Nine spin-polarized electrons on Haldane's sphere at 2l = 15 with Coulomb repulsion in the n = 2 level

N = 9 spin-polarized electrons share the 16 orbitals of one Landau level on a sphere, a finite shell with l = 15/2. That is one flux quantum below the value 2l = (5/3) N + 1 of Jain's ν = 3/5 state. With n_m the number of pairs of angular momentum 2l − m (m odd), and Haldane's pseudopotentials V_m as coefficients,
H = 0.48 n₁ + 0.4481 n₃ + 0.3896 n₅ + 0.3185 n₇ + 0.2862 n₉ + 0.2683 n₁₁ + 0.2586 n₁₃ + 0.2548 n₁₅.
These are the rounded values for 1/r (in units of e²/εℓ) in the n = 2 Landau level, with r the chord in magnetic lengths ℓ and radius √(11/2). There is no neutralizing background. Bound the ground-state energy E.

Bounds are rounded outwards (lower ones down, upper ones up), and the certificate's constant down. Gaps come from the printed numbers.

The 8 numbers n_m ≥ 0 sum to 36. Spread evenly over the pair states they give 13.921, the mean energy of all 11,440 states. The occupations 0001111111110000 of the L_z orbitals give E ≤ 13.623. An unrestricted determinant (0.4 s) gives E ≤ 13.612. The best vector in 468 occupation states (50 ms) gives E ≤ 13.552. Gaps to the best upper bound are given as shares of the 0.369 gained below that mean.

Minimizing ⟨H⟩ over mean n_m, under conditions that every state obeys, bounds E from below. The rank-k density multipole has the square G_k = 9 + 2 Σ R_k(m) n_m ≥ 0, where the 6j symbol in R_k(m) = 16(−1)^m{15/2 15/2 15−m; 15/2 15/2 k} makes it a polynomial in x = (15 − m)(16 − m)/127.5 − 1: R₁ = x, R₂ = (255 x² + 2 x − 85)/168. The seven holes form h_m = n_m − (1/8) w_m ≥ 0 pairs in a channel of w_m states, so n₁ ≥ 29/8, n₃ ≥ 25/8, n₅ ≥ 21/8 and so on.
With G₁ alone, the minimum 13.132 has n₁ ≈ 10.32 and n₇ ≈ 25.68, where R₁ ≈ 0.647, −0.435 and G₁ = 0. Dually, with rounded multipliers, every V_m ≥ 0.3834 + 0.1492 R₁, and Σ R_k n_m ≥ −4.5, so E ≥ 36·0.3834 − 4.5·0.1492 ≥ 13.131.
With G₁, …, G₄ alone, the minimum 13.222 has n₁ ≈ 12.60, n₇ ≈ 19.02 and n₁₅ ≈ 4.38, where R₄ ≈ −0.470, −0.156, 1.000 and G₁ = G₄ = 0. Dually, again with rounded multipliers, every V_m ≥ 0.3892 + 0.1552 R₁ + 0.0207 R₄, so E ≥ 36·0.3892 − 4.5·0.1759 ≥ 13.219.
With G₁, …, G₅ alone, the minimum 13.417 has n₁ ≈ 6.79, n₃ ≈ 7.86, n₇ ≈ 18.25, n₁₁ ≈ 2.22 and n₁₃ ≈ 0.879, where R₅ ≈ −0.443, 0.375, −0.267, 0.348, −0.373 and G₁ = G₂ = G₄ = G₅ = 0.
With G₁, …, G₈ alone, the minimum 13.439 has n₁ ≈ 8.93, n₃ ≈ 7.10, n₇ ≈ 11.69, n₉ ≈ 3.15, n₁₁ ≈ 3.07 and n₁₅ ≈ 2.08, where R₈ ≈ −0.075, −0.372, −0.324, 0.317, −0.156, 1.000 and G₁ = G₄ = G₅ = G₇ = G₈ = 0.
Each row gives the bound, and the multipole that its minimum violates most, both from unrounded n_m.
conditions | E ≥ | gap | worst multipole | time
G_k, k ≤ 1 | 13.132 | 114% | G₅ = −14 | <1 ms
G_k, k ≤ 2 | 13.132 | 114% | G₅ = −14 | <1 ms
G_k, k ≤ 3 | 13.132 | 114% | G₅ = −14 | <1 ms
G_k, k ≤ 4 | 13.222 | 89% | G₅ = −21 | <1 ms
G_k, k ≤ 5 | 13.417 | 37% | G₈ = −11 | <1 ms
G_k, k ≤ 6 | 13.417 | 37% | G₈ = −11 | <1 ms
G_k, k ≤ 8 | 13.439 | 31% | G₁₃ = −2.0 | <1 ms
G_k, k ≤ 10 | 13.439 | 31% | G₁₃ = −2.0 | 1 ms
G_k, k ≤ 12 | 13.439 | 31% | G₁₃ = −2.0 | 2 ms
G_k, k ≤ 15 | 13.439 | 31% | all ≥ 0 | 2 ms
all G_k, holes | 13.448 | 28% | all ≥ 0 | 3 ms
Onsager's choice, subtracting the potential's own multipole expansion, gives 12.667 (gap 240%).

A rounded certificate for the full linear program subtracts
0.0804 G₁ + 0.016 G₄ + 0.0106 G₅ + 0.0022 G₈ + 0.0001 G₁₃ + 0.003 h₅ + 0.002 h₁₃
from H, leaving the constant −0.97458 and pair energies ≥ 0.40055. So E ≥ 36·0.40055 − 0.97458 ≥ 13.445. The best trial state's excess of 0.107 over that sits, by unrounded values, in G₅ (46%), G₄ (32%), G₈ (9%) and h₅ (7%), with the other 6% in smaller terms. The unrounded certificate, which isn't printed, proves the stronger 13.448.

For cubic O, O†O + OO† has no three-body part, so it constrains the n_m too. Its positivity for O = a†a†a† (T1: 18 blocks up to 3×3, 40 ms) gives 13.473 (gap 21%). Adding O = a†a†a (T2: 22 blocks up to 8×8, 90 ms) gives 13.504 (gap 13%). In all, 13.504 ≤ E ≤ 13.552, with the lower bound from the run with T2, whose own certificate isn't printed.

The mean n_m at each optimum, and the structure factor from all the unrounded n_m (uncertified):
m | x | spread evenly | linear program | + T1, T2 | best trial
1 | 0.65 | 8.70 | 8.44 | 9.34 | 8.52
3 | 0.22 | 7.50 | 5.82 | 5.53 | 6.32
5 | −0.14 | 6.30 | 2.63 | 3.84 | 4.96
7 | −0.44 | 5.10 | 11.90 | 7.56 | 5.59
9 | −0.67 | 3.90 | 3.28 | 2.87 | 5.15
11 | −0.84 | 2.70 | 2.47 | 4.90 | 3.31
13 | −0.95 | 1.50 | 0.63 | 1.18 | 1.80
15 | −1.00 | 0.30 | 0.84 | 0.77 | 0.35
G_k/9 for k = 1, …, 12, linear program: 0, 0.57, 1.14, 0, 0, 1.26, 0.40, 0, 0.56, 1.49, 0.36, 0.22.
+ T1, T2: 0.00, 1.09, 0.50, 0.17, 0.22, 0.57, 0.62, 0.25, 0.48, 1.25, 0.22, 0.54.
Best trial: 0.001, 0.88, 0.54, 0.24, 0.51, 0.54, 0.44, 0.50, 0.55, 0.59, 0.61, 0.52.

Adding ⟨H⟩ ≤ 13.552 and extremizing each quantity proves that every ground state has 6.93 ≤ ⟨n₁⟩ ≤ 9.78, 4.52 ≤ ⟨n₃⟩ ≤ 7.59, 1.39 ≤ ⟨G₂⟩ ≤ 12.44 and G₁ ≤ 0.614. As L(L + 1) = 63.75 G₁, its angular momentum is L ≤ 11/2, out of a possible 63/2.